Stark shift of cyclopropanecarboxamide at 10 kV/cm

Treat cyclopropanecarboxamide (SMILES NC(=O)C1CC1), with the dihedral O–C–C–H near 180°, as a rigid rotor with principal axes a, b and c, ignoring nuclear spin and any torsion or inversion (whose tunnelling can average away a component of a real dipole). Its calculated dipole (B3LYP/def2-SVPD) is 0.2 D along the a axis and 3.73 D along the b axis. With no angular momentum about the field, a state is a function of the field's direction n = (x, y, z) in the frame (a, b, c). In GHz, with its rounded rotational constants, a coupling of 0.5034 per D·kV/cm and L = −i n×∇ on the unit sphere,

H = 7.44 L_x² + 2.7 L_y² + 2.35 L_z² − x − 18.8y.

Bound its lowest eigenvalue E, and how well 10 kV/cm orients the dipole. All claims are about this model, not about experiment.

Bounds, including derived ones and any figure marked "at least", are rounded outwards (lower ones down, upper ones up), and the field term's minimum is rounded down. Gaps and percentages come from the printed bounds.

The field term alone gives E ≥ −18.8266. To use the kinetic energy, take Barta's bound E ≥ min Hψ/ψ with ψ = exp(k·n). The linear part of this local energy is (5.05k_x − 1)x + (9.79k_y − 18.8)y, when k_z = 0, and the rest is −7.44(n×k)_x² − 2.7(n×k)_y² − 2.35(n×k)_z². Cancelling the linear part, with k ≈ (0.198, 1.92, 0), proves E ≥ −27.6, worse than before. The better choice k = (0.07, 0.95, 0) has

Hψ/ψ ≈ −0.647x − 9.5y − 2.121x² + 0.313xy − 0.012y² − 6.728z².

Add 6.73(x² + y² + z² − 1), which is zero, and complete the squares:

4.609(x + 0.03391y − 0.07013)² + 6.713(y − 0.7059)² + 0.00217z² − 10.098.

Done in exact fractions, this gives E ≥ −10.10.

From above, k = (0.1, 1.3, 0) has |⟨n⟩| = coth 2|k| − 1/(2|k|) = 0.62744, with |k| = 1.3038, and energy (0.62744/1.3038)(2.525·0.1² + 4.895·1.3² − 0.1 − 18.8·1.3). Hence E ≤ −7.81.

For a convergent ladder, keep the spherical harmonics up to J, and within the rest replace the field term by its minimum, about −18.8266. That lowers H and leaves only shell J + 1 coupled; higher shells lie above 2.35(J + 2)(J + 3) − 18.8266. At J = 0 the coupled levels solve E = −1²/[3(−13.78 − E)] − 18.8²/[3(−9.04 − E)], the rest of shell 1 lies at −8.69, and the bound is the least of all these.

J | lower | Ritz (upper) | gap/|E| | time
0 | −17 | 0 | 214% | 5 ms
1 | −9.7 | −7.0 | 34% | 6 ms
2 | −8.002 | −7.907 | 1.2% | 5 ms
3 | −7.9627 | −7.9606 | 0.026% | 6 ms
4 | −7.962098 | −7.962073 | 0.00031% | 6 ms
5 | −7.9620930 | −7.9620927 | 3.8×10⁻⁶% | 9 ms

So the exponentials miss E by 27% from below and 1.9% from above, and the ladder passes them at J = 1 and J = 2. Second-order perturbation theory, −(1²/5.05 + 18.8²/9.79)/3 = −12.10, is too low by at least 4.1. Harmonic libration about the field, with quanta 9.407 and 16.72, gives half their sum less 18.8266, or −5.763, too high by at least 2.1. Taken alone, the dipole along a gives [−0.065388, −0.065387] and the dipole along b gives [−7.9375, −7.9374]; their sum is too low by at least 0.040.

E is concave in the field, and its slope against the relative field is −√(1² + 18.8²)⟨cos⟩, for the angle between dipole and field. At 9.9 and 10.1 kV/cm it is at least −7.84154 and −8.08303, against at most −7.96209 midway. So (−7.84154 + 7.96209)/0.01 ≤ √(1² + 18.8²)⟨cos⟩ ≤ (−7.96209 + 8.08303)/0.01, and for cyclopropanecarboxamide ⟨cos⟩ lies in [0.6403, 0.6424]. The last Ritz state has ⟨n⟩ = (0.049, 0.64, 0), uncertified, for a dipole along (0.053, 0.999, 0). The next eigenvalue of this H, 5.05 above E without a field, lies in [0.7703522, 0.7703558] by the last row's matrices, which is 8.73244 to 8.73245 above it.

Gaps and ratios use the printed bounds unless stated. Intermediate decimals and uncertified values are each rounded from full precision, but the libration estimate uses the printed ones. The comparisons with E use the table's best bounds, which are tighter than the worked exponentials'.